# Completing a square for each off-diagonal term: 6 electrons in 4 orbitals of diazomethane

Diazomethane (CH₂N₂, SMILES C=[N+]=[N-], with its heavy atoms numbered from the left). It lies in the yz plane. Bond lengths in Å: N2–N3 1.13. We keep 6 electrons in 4 localized RHF/6-31G orbitals, and freeze the other 16. Filled in the mean field: 1 = σ(N2–N3), 2 = πx(N2–N3), 3 = πy(N2–N3). Empty: 4 = πy*(N2–N3). Only the repulsion integrals that round to at least 30 millihartree in size are kept, and the mean field of the others is included in h.

H = Σ h_pq E_pq + ½ Σ (pq|rs) (E_pq E_rs − δ_qr E_ps), where E_pq = a†_p↑ a_q↑ + a†_p↓ a_q↓. It is defined by these rounded integrals, in units of 10 millihartree, with h_pq = h_qp and (pq|rs) = (qp|rs) = (rs|pq). Any others are zero.
h11 = −462, h22 = −313, h33 = −332, h44 = −298, h34 = 7
(11|11) = 91, (11|22) = 59, (11|33) = 63, (11|44) = 62, (22|22) = 56, (22|33) = 47, (22|44) = 53, (33|33) = 57, (33|44) = 55, (44|44) = 61
(12|12) = 6, (13|13) = 8, (14|14) = 3, (34|34) = 16
(22|34) = −7, (33|34) = 6, (44|34) = −4

Proved bounds are rounded outwards, the gaps between them come from the printed numbers, and a number after “at most” is rounded up. Means, estimates and other approximate numbers below are rounded one at a time, so a list of them can miss its exact total in the last digit, and one that shows as zero may just be small. The bounds and gains that are used to compare choices come from unrounded coefficients, so a proof with rounded ones can differ from them. Choices that are combined are tuned again together, so their gains do not simply add.

The aim is to bound the lowest energy E with three up and three down electrons from below, by using the Cauchy–Schwarz inequality to trade every term that moves electrons for terms that only count them.

## A trial state

H is small enough to diagonalize numerically, so we use the ground state and its energy to choose a short trial state, allowing up to nine configurations and 30 determinants in all. For an upper bound, mix these configurations, where |2220⟩ means a†_1↑ a†_1↓ a†_2↑ a†_2↓ a†_3↑ a†_3↓ acting on the vacuum, and so on:
φ1 = |2220⟩
φ2 = |2202⟩
The determinant |2220⟩ has the energy −2·462 − 2·313 − 2·332 + 91 + 56 + 57 + 4·59 + 4·63 + 4·47 − 2·6 − 2·8 = −1362. By the Slater–Condon rules, the lower triangle of ⟨φi|H + 1362|φj⟩ is
φ1: 0
φ2: 16, 102
Take ψ = 20 φ1 − 3 φ2. Then ⟨ψ|H + 1362|ψ⟩ = −1002 and ⟨ψ|ψ⟩ = 409, so E ≤ −1362 − 1002/409 ≤ −1364.44.

## The terms to pay for

Write a1 = a_1↑ and b1 = a_1↓, x1 = a1†a1 and y1 = b1†b1 for their occupations, x1′ = 1 − x1, and so on. Let D be the part of H that is diagonal in these occupations. The ground state can be taken even or odd under reversing all spins. Then a term and its mirror image have the same mean, so we add their coefficients, and we average over each determinant and its mirror image. Measured from −1362, D has the values
|2220⟩ 0, |2↑2↓⟩ 21, |22↑↓⟩ 47, |2022⟩ 53, |2↑↓2⟩ 68, |2202⟩ 102, |↑22↓⟩ 105, |↑↓22⟩ 131, |↑2↓2⟩ 159, |0222⟩ 238

The amplitude of a single hop can depend on the other occupations. Wherever the hop can act, we can rewrite it by using x + x′ = 1 and the fixed numbers of electrons: the x′ add up to 1 and the y′ add up to 1. We choose the form whose pieces will be cheapest, which usually means factors that are rarely 1 in ψ:
a4†a3: 14 − 14 x2 − 14 y2 + 12 y3 − 8 y4 becomes −10 y1′ + 4 y2′ − 22 y3′ − 2 y4′

The rest of H is then Σ t (X + X†), with these terms.

| term | X | t | 2t ⟨X⟩ in ψ |
| --- | --- | --- | --- |
| 1 | a1†b2†b1a2 | 6 | 0.00 |
| 2 | a1†b3†b1a3 | 8 | 0.00 |
| 3 | a1†b4†b1a4 | 3 | 0.00 |
| 4 | a2†b2†b1a1 | 6 | 0.00 |
| 5 | a3†b3†b1a1 | 8 | 0.00 |
| 6 | a3†b4†b3a4 | 16 | 0.00 |
| 7 | a4†b4†b1a1 | 3 | 0.00 |
| 8 | a4†b4†b3a3 | 16 | −4.69 |
| 9 | y1′a4†a3 | −10 | 0.00 |
| 10 | y2′a4†a3 | 4 | 0.00 |
| 11 | y3′a4†a3 | −22 | 0.00 |
| 12 | y4′a4†a3 | −2 | 0.00 |

## Choosing how to factor each term

If X = ±A†B, and α and β are positive with αβ ≥ t², then
α A†A + β B†B + t (X + X†) = (αA ± tB)†(αA ± tB)/α + (β − t²/α) B†B ≥ 0.
So the term can be traded for −α A†A − β B†B, which is diagonal. In a state where these two have the means p and q, the best ratio is α/β = q/p, and the trade costs 2|t| √(pq). We want the factoring with the smallest pq, among those with at most two fermion operators in each factor. To estimate p and q, use ψ, adding 0.001 to the probability of every determinant, without normalizing again, so that none is free.

Term 5, a3†b3†b1a1:
(b3a3)†(b1a1): ⟨x3y3⟩ ≈ 0.987 and ⟨x1y1⟩ ≈ 1.009, which costs about 15.97
−(b1†a3)†(b3†a1): ⟨x3y1′⟩ ≈ 0.003 and ⟨x1y3′⟩ ≈ 0.025, which costs about 0.14
(a1†a3)†(b3†b1): ⟨x1′x3⟩ ≈ 0.004 and ⟨y1y3′⟩ ≈ 0.026, which costs about 0.16
(b1†b3)†(a3†a1): ⟨y1′y3⟩ ≈ 0.004 and ⟨x1x3′⟩ ≈ 0.026, which costs about 0.16
−(a1†b3)†(a3†b1): ⟨x1′y3⟩ ≈ 0.003 and ⟨x3′y1⟩ ≈ 0.025, which costs about 0.14
(a1†b1†)†(a3†b3†): ⟨x1′y1′⟩ ≈ 0.001 and ⟨x3′y3′⟩ ≈ 0.023, which costs about 0.08
Take (a1†b1†)†(a3†b3†).

Term 8, a4†b4†b3a3:
(b4a4)†(b3a3): ⟨x4y4⟩ ≈ 0.031 and ⟨x3y3⟩ ≈ 0.987, which costs about 5.60
−(b3†a4)†(b4†a3): ⟨x4y3′⟩ ≈ 0.025 and ⟨x3y4′⟩ ≈ 0.981, which costs about 5.01
(a3†a4)†(b4†b3): ⟨x3′x4⟩ ≈ 0.026 and ⟨y3y4′⟩ ≈ 0.982, which costs about 5.11
(b3†b4)†(a4†a3): ⟨y3′y4⟩ ≈ 0.026 and ⟨x3x4′⟩ ≈ 0.982, which costs about 5.11
−(a3†b4)†(a4†b3): ⟨x3′y4⟩ ≈ 0.025 and ⟨x4′y3⟩ ≈ 0.981, which costs about 5.01
(a3†b3†)†(a4†b4†): ⟨x3′y3′⟩ ≈ 0.023 and ⟨x4′y4′⟩ ≈ 0.979, which costs about 4.80
Take (a3†b3†)†(a4†b4†).

Term 9, y1′a4†a3:
(b1†a4)†(b1†a3): ⟨x4y1′⟩ ≈ 0.003 and ⟨x3y1′⟩ ≈ 0.003, which costs about 0.06
−(a3†b1†)†(a4†b1†): ⟨x3′y1′⟩ ≈ 0.001 and ⟨x4′y1′⟩ ≈ 0.001, which costs about 0.02
(y1′)†(a4†a3): ⟨y1′⟩ ≈ 0.004 and ⟨x3x4′⟩ ≈ 0.982, which costs about 1.25
(a3†a4)†(y1′): ⟨x3′x4⟩ ≈ 0.026 and ⟨y1′⟩ ≈ 0.004, which costs about 0.20
Take −(a3†b1†)†(a4†b1†).

Term 11, y3′a4†a3:
(b3†a4)†(b3†a3): ⟨x4y3′⟩ ≈ 0.025 and ⟨x3y3′⟩ ≈ 0.003, which costs about 0.38
−(a3†b3†)†(a4†b3†): ⟨x3′y3′⟩ ≈ 0.023 and ⟨x4′y3′⟩ ≈ 0.001, which costs about 0.21
(y3′)†(a4†a3): ⟨y3′⟩ ≈ 0.026 and ⟨x3x4′⟩ ≈ 0.982, which costs about 7.03
(a3†a4)†(y3′): ⟨x3′x4⟩ ≈ 0.026 and ⟨y3′⟩ ≈ 0.026, which costs about 1.14
Take −(a3†b3†)†(a4†b3†).

## Balancing the squares

Factor the other terms by the same rule. The bound will be the lowest value of what is left of D, so no determinant may be lowered too far. Each proof is tuned with a small margin for rounding and a slight preference for small α and β, which can lower its bound a little. With the ratios that suit ψ, |22↑↓⟩ would be left at about −53.0. Shifting the ratios numerically, to make the lowest value as high as possible, gives these.

| term | t | X | α A†A | β B†B | slack in ψ |
| --- | --- | --- | --- | --- | --- |
| 1 | 6 | (a2†b1†)†(a1†b2†) | 6 x2′y1′ | 6 x1′y2′ | 0.00 |
| 2 | 8 | (a3†b1†)†(a1†b3†) | 8 x3′y1′ | 8 x1′y3′ | 0.00 |
| 3 | 3 | (a4†b1†)†(a1†b4†) | 3 x4′y1′ | 3 x1′y4′ | 0.00 |
| 4 | 6 | (a1†b1†)†(a2†b2†) | 3.34 x1′y1′ | 10.8 x2′y2′ | 0.00 |
| 5 | 8 | (a1†b1†)†(a3†b3†) | 74.5 x1′y1′ | 0.86 x3′y3′ | 0.02 |
| 6 | 16 | (a4†b3†)†(a3†b4†) | 16 x4′y3′ | 16 x3′y4′ | 0.00 |
| 7 | 3 | (a1†b1†)†(a4†b4†) | 162 x1′y1′ | 0.06 x4′y4′ | 0.06 |
| 8 | 16 | (a3†b3†)†(a4†b4†) | 92.8 x3′y3′ | 2.76 x4′y4′ | 0.05 |
| 9 | −10 | −(a3†b1†)†(a4†b1†) | 10 x3′y1′ | 10 x4′y1′ | 0.00 |
| 10 | 4 | −(a3†b2†)†(a4†b2†) | 4 x3′y2′ | 4 x4′y2′ | 0.00 |
| 11 | −22 | −(a3†b3†)†(a4†b3†) | 10.93 x3′y3′ | 44.3 x4′y3′ | 0.24 |
| 12 | −2 | −(a3†b4†)†(a4†b4†) | 23 x3′y4′ | 0.18 x4′y4′ | 0.18 |

What is left of D is
|2220⟩ −3, |2↑2↓⟩ 19, |22↑↓⟩ −2.65, |2022⟩ 42.2, |2↑↓2⟩ 66, |2202⟩ −2.59, |↑22↓⟩ 97, |↑↓22⟩ 125, |↑2↓2⟩ 146, |0222⟩ −1.84
Its lowest value gives E ≥ −1362 − 3 = −1365. That is at most 0.56 below the upper bound. The slacks in the table account for 0.55, and determinants that are left above the lowest for 0.01.

## Looking for better squares

No ratios can do much better with these squares, because they can't rule out a mixture of determinants with about these probabilities, each including its mirror image, in which the terms lower the energy by as much as the squares allow:
|2220⟩ 0.958, |22↑↓⟩ 0.014, |2022⟩ 0.0000036, |2202⟩ 0.028, |0222⟩ 0.00032
These are rounded, and any under 0.000001 are left out, so they may not add up to exactly 1.

A new square can help only if it rules that mixture out.
- Another factoring can help only if its pq is smaller for the mixture.
- Putting 1 = a†a + aa† between A† and B, for any spin orbital, gives factors with one more fermion operator, which lower fewer determinants.
- A square of two products lets its term lower the energy, whatever its sign in ψ. If the term doesn't really lower the energy, add a third product that cancels the other two on ψ. Its cross terms change other terms' coefficients.

For each term, we scan all the other factorings, and all the ways to insert 1 just once in its present factoring, to find which cost least for the mixture. We also scan the terms' factors for a third product that cancels well. The candidates are the most promising few of each kind, judged by their costs and by the terms' signs in ψ.

With the best unrounded ratios, the squares so far give about −1364.97. Here are the candidates that the scan picks, with costs from the unrounded probabilities, and each with the rise from that when all the ratios are balanced again (computed, not proved).
1. Factor some of term 1 as −(b1†a1)†(b2†a2). Its cost for the mixture goes from 0.00 to 0.00. Rise: 0.00.
2. Factor some of term 2 as −(b1†a1)†(b3†a3). Its cost for the mixture goes from 0.00 to 0.00. Rise: 0.00.
3. Square a1†b1† + a3†b3† + 0.15 a4†b4† for term 5. That term's full cost for the mixture is 0.05, and it contributes 0.00 in ψ. Rise: 0.06.
4. Square a3†b3† + a4†b3† + 0.15 a4†b4† for term 11. That term's full cost for the mixture is 0.61, and it contributes 0.00 in ψ. Rise: 0.41.
We add them in turn, largest rise first, and keep up to four that each gain more than 0.03 plus 6% of the gap to the upper bound, both alone and on top of those already kept. If together they close less than 15% of that gap, we keep none.
Take candidate 4, for a bound of about −1364.56.

What can't be ruled out now is a mixture of determinants with about these probabilities, each including its mirror image, in which the terms lower the energy by as much as the squares allow:
|2220⟩ 0.974, |22↑↓⟩ 0.0013, |2022⟩ 0.0000036, |2202⟩ 0.024, |0222⟩ 0.00031
These are rounded, and any under 0.000001 are left out, so they may not add up to exactly 1.

With the best unrounded ratios, the squares so far give about −1364.56. Here are the candidates that the scan picks, with costs from the unrounded probabilities, and each with the rise from that when all the ratios are balanced again (computed, not proved).
1. Factor some of term 1 as −(b1†a1)†(b2†a2). Its cost for the mixture goes from 0.00 to 0.00. Rise: 0.00.
2. Factor some of term 2 as −(b1†a1)†(b3†a3). Its cost for the mixture goes from 0.00 to 0.00. Rise: 0.00.
3. Square a1†b1† + a3†b3† + 0.15 a4†b4† for term 5. That term's full cost for the mixture is 0.04, and it contributes 0.00 in ψ. Rise: 0.06.
Take candidate 3, for a bound of about −1364.50.

We allow only two rounds, so we stop here.

## The improved proof

With |A|² = A†A, subtract
13.3|a3†b3† + a4†b3† + 0.15 a4†b4†|², which takes 13.3 x3′y3′ + 13.3 x4′y3′ + 0.29925 x4′y4′ from D
8|a1†b1† + a3†b3† + 0.15 a4†b4†|², which takes 8 x1′y1′ + 8 x3′y3′ + 0.18 x4′y4′ from D
That leaves t = 0 for term 5, t = 1.8 for term 7, t = 12.805 for term 8, t = −8.7 for term 11 and t = −0.005 for term 12.

| term | t | X | α A†A | β B†B | slack in ψ |
| --- | --- | --- | --- | --- | --- |
| 1 | 6 | (a2†b1†)†(a1†b2†) | 6 x2′y1′ | 6 x1′y2′ | 0.00 |
| 2 | 8 | (a3†b1†)†(a1†b3†) | 8 x3′y1′ | 8 x1′y3′ | 0.00 |
| 3 | 3 | (a4†b1†)†(a1†b4†) | 3 x4′y1′ | 3 x1′y4′ | 0.00 |
| 4 | 6 | (a1†b1†)†(a2†b2†) | 6 x1′y1′ | 6 x2′y2′ | 0.00 |
| 6 | 16 | (a4†b3†)†(a3†b4†) | 16 x4′y3′ | 16 x3′y4′ | 0.00 |
| 7 | 1.8 | (a1†b1†)†(a4†b4†) | 177 x1′y1′ | 0.02 x4′y4′ | 0.02 |
| 8 | 12.805 | (a3†b3†)†(a4†b4†) | 81.4 x3′y3′ | 2.02 x4′y4′ | 0.01 |
| 9 | −10 | −(a3†b1†)†(a4†b1†) | 10 x3′y1′ | 10 x4′y1′ | 0.00 |
| 10 | 4 | −(a3†b2†)†(a4†b2†) | 4 x3′y2′ | 4 x4′y2′ | 0.00 |
| 11 | −8.7 | −(a3†b3†)†(a4†b3†) | 1.43 x3′y3′ | 53.2 x4′y3′ | 0.03 |
| 12 | −0.005 | −(a3†b4†)†(a4†b4†) | 0.19 x3′y4′ | 0.01 x4′y4′ | 0.01 |

What is left of D is
|2220⟩ −2.52925, |2↑2↓⟩ 19, |22↑↓⟩ −2.345, |2022⟩ 47, |2↑↓2⟩ 66, |2202⟩ −2.13, |↑22↓⟩ 97, |↑↓22⟩ 125, |↑2↓2⟩ 146, |0222⟩ 47
Its lowest value gives E ≥ −1362 − 2.52925 = −1364.52925. That is at most 0.09 below the upper bound. The slacks in the table account for 0.07, the squares of three products for 0.00, and determinants that are left above the lowest for 0.01. Rounding accounts for the remaining 0.01.

## Result

So, rounding outwards, −1364.53 ≤ E ≤ −1364.44 is proved for this Hamiltonian. The window is 0.09 wide (about 0.90 millihartree), against the 2.44 by which the upper bound lies below the lowest determinant. Diagonalizing in floating point gives E ≈ −1364.48, which isn't part of the proof.

# The same method for one N–N π bond and two lone pairs of diazomethane with its N2–N3 bond stretched to 2.95 Å

Diazomethane (CH₂N₂, SMILES C=[N+]=[N-], with its heavy atoms numbered from the left), with its N2–N3 bond stretched from 1.13 to 2.95 Å. It lies in the yz plane. We keep 6 electrons in 4 localized RHF/6-31G orbitals, and freeze the other 16. Filled in the mean field: 1 = sp(N2), 2 = px(N3), 3 = πy(N2–N3). Empty: 4 = πy*(N2–N3). Only the repulsion integrals that round to at least 30 millihartree in size are kept, and the mean field of the others is included in h.

H = Σ h_pq E_pq + ½ Σ (pq|rs) (E_pq E_rs − δ_qr E_ps), where E_pq = a†_p↑ a_q↑ + a†_p↓ a_q↓. It is defined by these rounded integrals, in units of 10 millihartree, with h_pq = h_qp and (pq|rs) = (qp|rs) = (rs|pq). Any others are zero.
h11 = −259, h22 = −229, h33 = −217, h44 = −220, h34 = 4
(11|11) = 77, (11|22) = 20, (11|33) = 38, (11|44) = 46, (22|22) = 69, (22|33) = 39, (22|44) = 37, (33|33) = 39, (33|44) = 41, (44|44) = 45
(13|13) = 4, (14|14) = 6, (34|34) = 23
(11|34) = 21, (22|34) = −21, (44|34) = 4
(13|14) = 5

The aim is to bound the lowest energy E with three up and three down electrons from below, by using the Cauchy–Schwarz inequality to trade every term that moves electrons for terms that only count them.

## A trial state

H is small enough to diagonalize numerically, so we use the ground state and its energy to choose a short trial state, allowing up to nine configurations and 30 determinants in all. For an upper bound, mix these configurations, where |22↑↓⟩ means a†_1↑ a†_1↓ a†_2↑ a†_2↓ a†_3↑ a†_4↓ acting on the vacuum, and so on:
φ1 = |2220⟩
φ2 = |2202⟩
φ3 = |22↑↓⟩ − |22↓↑⟩
φ4 = |0222⟩
The determinant |2220⟩ has the energy −2·259 − 2·229 − 2·217 + 77 + 69 + 39 + 4·20 + 4·38 + 4·39 − 2·4 = −845. By the Slater–Condon rules, the lower triangle of ⟨φi|H + 845|φj⟩ is
φ1: 0
φ2: 23, 20
φ3: −2, 6, 64
φ4: 6, 4, −10, 88
Take ψ = 50 φ1 − 33 φ2 + 3 φ3 − φ4. Then ⟨ψ|H + 845|ψ⟩ = −55520 and ⟨ψ|ψ⟩ = 3608, so E ≤ −845 − 55520/3608 ≤ −860.38.

## The terms to pay for

The ground state can be taken even or odd under reversing all spins. Then a term and its mirror image have the same mean, so we add their coefficients, and we average over each determinant and its mirror image. Measured from −845, D has the values
|2220⟩ 0, |2↑2↓⟩ 4, |22↑↓⟩ 9, |↑↓22⟩ 15, |2↑↓2⟩ 19, |2202⟩ 20, |↑22↓⟩ 29, |↑2↓2⟩ 34, |2022⟩ 48, |0222⟩ 88

The amplitude of a single hop can depend on the other occupations. Wherever the hop can act, we can rewrite it by using x + x′ = 1 and the fixed numbers of electrons: the x′ add up to 1 and the y′ add up to 1. We choose the form whose pieces will be cheapest, which usually means factors that are rarely 1 in ψ:
a4†a3: 8 + 32 x1 + 42 y1 − 42 x2 − 42 y2 + 8 y4 becomes −36 y1′ + 48 y2′ + 6 y3′ − 2 y4′

The rest of H is then Σ t (X + X†), with these terms.

| term | X | t | 2t ⟨X⟩ in ψ |
| --- | --- | --- | --- |
| 1 | a1†b3†b1a3 | 4 | 0.00 |
| 2 | a1†b4†b1a3 | 10 | 0.00 |
| 3 | a1†b4†b1a4 | 6 | 0.00 |
| 4 | a3†b3†b1a1 | 4 | 0.07 |
| 5 | a3†b4†b1a1 | 10 | 0.02 |
| 6 | a3†b4†b3a4 | 23 | 0.11 |
| 7 | a4†b4†b1a1 | 6 | −0.17 |
| 8 | a4†b4†b3a3 | 23 | −21.04 |
| 9 | y1′a4†a3 | −36 | 0.00 |
| 10 | y2′a4†a3 | 48 | 0.00 |
| 11 | y3′a4†a3 | 6 | −0.33 |
| 12 | y4′a4†a3 | −2 | −0.17 |

## Choosing how to factor each term

Term 6, a3†b4†b3a4:
(b4a3)†(b3a4): ⟨x3y4⟩ ≈ 0.0118 and ⟨x4y3⟩ ≈ 0.0118, which costs about 0.54
−(b3†a3)†(b4†a4): ⟨x3y3′⟩ ≈ 0.0055 and ⟨x4y4′⟩ ≈ 0.0055, which costs about 0.25
(a4†a3)†(b4†b3): ⟨x3x4′⟩ ≈ 0.6994 and ⟨y3y4′⟩ ≈ 0.6994, which costs about 32.17
(b3†b4)†(a3†a4): ⟨y3′y4⟩ ≈ 0.3083 and ⟨x3′x4⟩ ≈ 0.3083, which costs about 14.18
−(a4†b4)†(a3†b3): ⟨x4′y4⟩ ≈ 0.0055 and ⟨x3′y3⟩ ≈ 0.0055, which costs about 0.25
(a4†b3†)†(a3†b4†): ⟨x4′y3′⟩ ≈ 0.0035 and ⟨x3′y4′⟩ ≈ 0.0035, which costs about 0.16
Take (a4†b3†)†(a3†b4†).

Term 8, a4†b4†b3a3:
(b4a4)†(b3a3): ⟨x4y4⟩ ≈ 0.3111 and ⟨x3y3⟩ ≈ 0.7022, which costs about 21.50
−(b3†a4)†(b4†a3): ⟨x4y3′⟩ ≈ 0.305 and ⟨x3y4′⟩ ≈ 0.696, which costs about 21.19
(a3†a4)†(b4†b3): ⟨x3′x4⟩ ≈ 0.3083 and ⟨y3y4′⟩ ≈ 0.6994, which costs about 21.36
(b3†b4)†(a4†a3): ⟨y3′y4⟩ ≈ 0.3083 and ⟨x3x4′⟩ ≈ 0.6994, which costs about 21.36
−(a3†b4)†(a4†b3): ⟨x3′y4⟩ ≈ 0.305 and ⟨x4′y3⟩ ≈ 0.696, which costs about 21.19
(a3†b3†)†(a4†b4†): ⟨x3′y3′⟩ ≈ 0.303 and ⟨x4′y4′⟩ ≈ 0.694, which costs about 21.09
Take (a3†b3†)†(a4†b4†).

Term 10, y2′a4†a3:
(b2†a4)†(b2†a3): ⟨x4y2′⟩ ≈ 0.003 and ⟨x3y2′⟩ ≈ 0.003, which costs about 0.29
−(a3†b2†)†(a4†b2†): ⟨x3′y2′⟩ ≈ 0.001 and ⟨x4′y2′⟩ ≈ 0.001, which costs about 0.10
(y2′)†(a4†a3): ⟨y2′⟩ ≈ 0.004 and ⟨x3x4′⟩ ≈ 0.699, which costs about 5.08
(a3†a4)†(y2′): ⟨x3′x4⟩ ≈ 0.308 and ⟨y2′⟩ ≈ 0.004, which costs about 3.37
Take −(a3†b2†)†(a4†b2†).

Term 11, y3′a4†a3:
(b3†a4)†(b3†a3): ⟨x4y3′⟩ ≈ 0.3048 and ⟨x3y3′⟩ ≈ 0.0055, which costs about 0.49
−(a3†b3†)†(a4†b3†): ⟨x3′y3′⟩ ≈ 0.3028 and ⟨x4′y3′⟩ ≈ 0.0035, which costs about 0.39
(y3′)†(a4†a3): ⟨y3′⟩ ≈ 0.308 and ⟨x3x4′⟩ ≈ 0.699, which costs about 5.57
(a3†a4)†(y3′): ⟨x3′x4⟩ ≈ 0.308 and ⟨y3′⟩ ≈ 0.308, which costs about 3.70
Take −(a3†b3†)†(a4†b3†).

## Balancing the squares

Factor the other terms by the same rule. With the ratios that suit ψ, |0222⟩ would be left at about −130.0. Shifting the ratios numerically, to make the lowest value as high as possible, gives these.

| term | t | X | α A†A | β B†B | slack in ψ |
| --- | --- | --- | --- | --- | --- |
| 1 | 4 | (a3†b1†)†(a1†b3†) | 4 x3′y1′ | 4 x1′y3′ | 0.00 |
| 2 | 10 | (a3†b1†)†(a1†b4†) | 10 x3′y1′ | 10 x1′y4′ | 0.00 |
| 3 | 6 | (a4†b1†)†(a1†b4†) | 6 x4′y1′ | 6 x1′y4′ | 0.00 |
| 4 | 4 | (a1†b1†)†(a3†b3†) | 18.5 x1′y1′ | 0.87 x3′y3′ | 0.34 |
| 5 | 10 | (a1†b1†)†(a3†b4†) | 49.7 x1′y1′ | 2.02 x3′y4′ | 0.04 |
| 6 | 23 | (a4†b3†)†(a3†b4†) | 23 x4′y3′ | 23 x3′y4′ | 0.23 |
| 7 | 6 | (a1†b1†)†(a4†b4†) | 38.5 x1′y1′ | 0.94 x4′y4′ | 0.50 |
| 8 | 23 | (a3†b3†)†(a4†b4†) | 31.7 x3′y3′ | 16.69 x4′y4′ | 0.10 |
| 9 | −36 | −(a3†b1†)†(a4†b1†) | 36 x3′y1′ | 36 x4′y1′ | 0.00 |
| 10 | 48 | −(a3†b2†)†(a4†b2†) | 49.8 x3′y2′ | 46.27 x4′y2′ | 0.00 |
| 11 | 6 | −(a3†b3†)†(a4†b3†) | 6.42 x3′y3′ | 5.61 x4′y3′ | 1.62 |
| 12 | −2 | −(a3†b4†)†(a4†b4†) | 2.58 x3′y4′ | 1.56 x4′y4′ | 0.92 |

What is left of D is
|2220⟩ −19.19, |2↑2↓⟩ −19.135, |22↑↓⟩ −19.105, |↑↓22⟩ 15, |2↑↓2⟩ −5.9, |2202⟩ −18.99, |↑22↓⟩ 0, |↑2↓2⟩ 7, |2022⟩ 48, |0222⟩ −18.7
Its lowest value gives E ≥ −845 − 19.19 = −864.19. That is at most 3.81 below the upper bound. The slacks in the table account for 3.75, and determinants that are left above the lowest for 0.06.

## Looking for better squares

No ratios can do much better with these squares, because they can't rule out a mixture of determinants with about these probabilities, each including its mirror image, in which the terms lower the energy by as much as the squares allow:
|2220⟩ 0.365, |22↑↓⟩ 0.436, |2202⟩ 0.190, |0222⟩ 0.0088
These are rounded, and any under 0.000001 are left out, so they may not add up to exactly 1.

With the best unrounded ratios, the squares so far give about −864.10. Here are the candidates that the scan picks, with costs from the unrounded probabilities, and each with the rise from that when all the ratios are balanced again (computed, not proved).
1. Square a1†b1† + a3†b4† − 0.12 a3†b3† for term 5. That term's full cost for the mixture is 0.88, and it contributes 0.02 in ψ. Rise: 0.00.
2. Factor some of term 6 as −(b3†a3)†(b4†a4). Its cost for the mixture goes from 10.03 to 10.03. Rise: 0.00.
3. Square a4†b3† + a3†b4† − 0.18 a3†b3† for term 6. That term's full cost for the mixture is 10.03, and it contributes 0.11 in ψ. Rise: 2.21.
4. Factor some of term 8 as −(b3†a4)†(b4†a3). Its cost for the mixture goes from 12.12 to 12.12. Rise: 0.00.
5. Square a3†b3† − a4†b3† + 0.6 a4†b4† for term 11. That term's full cost for the mixture is 2.45, and it contributes −0.33 in ψ. Rise: 0.00.
Take candidate 3, for a bound of about −861.89.

What can't be ruled out now is a mixture of determinants with about these probabilities, each including its mirror image, in which the terms lower the energy by as much as the squares allow:
|2220⟩ 0.472, |22↑↓⟩ 0.321, |2202⟩ 0.198, |0222⟩ 0.0089
These are rounded, and any under 0.000001 are left out, so they may not add up to exactly 1.

With the best unrounded ratios, the squares so far give about −861.89. Here are the candidates that the scan picks, with costs from the unrounded probabilities, and each with the rise from that when all the ratios are balanced again (computed, not proved).
1. Square a1†b1† + a3†b4† − 0.12 a3†b3† for term 5. That term's full cost for the mixture is 0.76, and it contributes 0.02 in ψ. Rise: 0.00.
2. Factor some of term 6 as −(b3†a3)†(b4†a4). Its cost for the mixture goes from 7.39 to 7.39. Rise: 0.00.
3. Factor some of term 8 as −(b3†a4)†(b4†a3). Its cost for the mixture goes from 14.06 to 14.06. Rise: 0.00.
4. Square a3†b3† − a4†b3† + 0.6 a4†b4† for term 11. That term's full cost for the mixture is 2.14, and it contributes −0.33 in ψ. Rise: 0.00.
5. Square a3†b4† + a4†b4† + 1.4 a3†b3† for term 12. That term's full cost for the mixture is 1.10, and it contributes −0.17 in ψ. Rise: 0.58.
Take candidate 5, for a bound of about −861.31.

We allow only two rounds, so we stop here.

## The improved proof

With |A|² = A†A, subtract
23|a4†b3† + a3†b4† − 0.18 a3†b3†|², which takes 23 x4′y3′ + 23 x3′y4′ + 0.7452 x3′y3′ from D
1.6|a3†b4† + a4†b4† + 1.4 a3†b3†|², which takes 1.6 x3′y4′ + 1.6 x4′y4′ + 3.136 x3′y3′ from D
That leaves t = 0 for term 6, t = 20.76 for term 8, t = −0.04 for term 11 and t = −0.4 for term 12.

| term | t | X | α A†A | β B†B | slack in ψ |
| --- | --- | --- | --- | --- | --- |
| 1 | 4 | (a3†b1†)†(a1†b3†) | 4 x3′y1′ | 4 x1′y3′ | 0.00 |
| 2 | 10 | (a3†b1†)†(a1†b4†) | 10 x3′y1′ | 10 x1′y4′ | 0.00 |
| 3 | 6 | (a4†b1†)†(a1†b4†) | 6 x4′y1′ | 6 x1′y4′ | 0.00 |
| 4 | 4 | (a1†b1†)†(a3†b3†) | 18.7 x1′y1′ | 0.86 x3′y3′ | 0.34 |
| 5 | 10 | (a1†b1†)†(a3†b4†) | 42.6 x1′y1′ | 2.35 x3′y4′ | 0.03 |
| 7 | 6 | (a1†b1†)†(a4†b4†) | 42.6 x1′y1′ | 0.85 x4′y4′ | 0.43 |
| 8 | 20.76 | (a3†b3†)†(a4†b4†) | 31.5 x3′y3′ | 13.69 x4′y4′ | 0.01 |
| 9 | −36 | −(a3†b1†)†(a4†b1†) | 36 x3′y1′ | 36 x4′y1′ | 0.00 |
| 10 | 48 | −(a3†b2†)†(a4†b2†) | 56.6 x3′y2′ | 40.71 x4′y2′ | 0.00 |
| 11 | −0.04 | −(a3†b3†)†(a4†b3†) | 0.04 x3′y3′ | 0.04 x4′y3′ | 0.01 |
| 12 | −0.4 | −(a3†b4†)†(a4†b4†) | 0.66 x3′y4′ | 0.25 x4′y4′ | 0.14 |

What is left of D is
|2220⟩ −16.39, |2↑2↓⟩ −16.355, |22↑↓⟩ −16.325, |↑↓22⟩ 15, |2↑↓2⟩ −9.3, |2202⟩ −16.2812, |↑22↓⟩ 0, |↑2↓2⟩ 7, |2022⟩ 48, |0222⟩ −15.9
Its lowest value gives E ≥ −845 − 16.39 = −861.39. That is at most 1.01 below the upper bound. The slacks in the table account for 0.96, the squares of three products for 0.00, and determinants that are left above the lowest for 0.03. Rounding accounts for the remaining 0.02.

## Result

So −861.39 ≤ E ≤ −860.38 is proved for this Hamiltonian. The window is 1.01 wide (about 10 millihartree), against the 15.38 by which the upper bound lies below the lowest determinant. Diagonalizing in floating point gives E ≈ −860.39, which isn't part of the proof.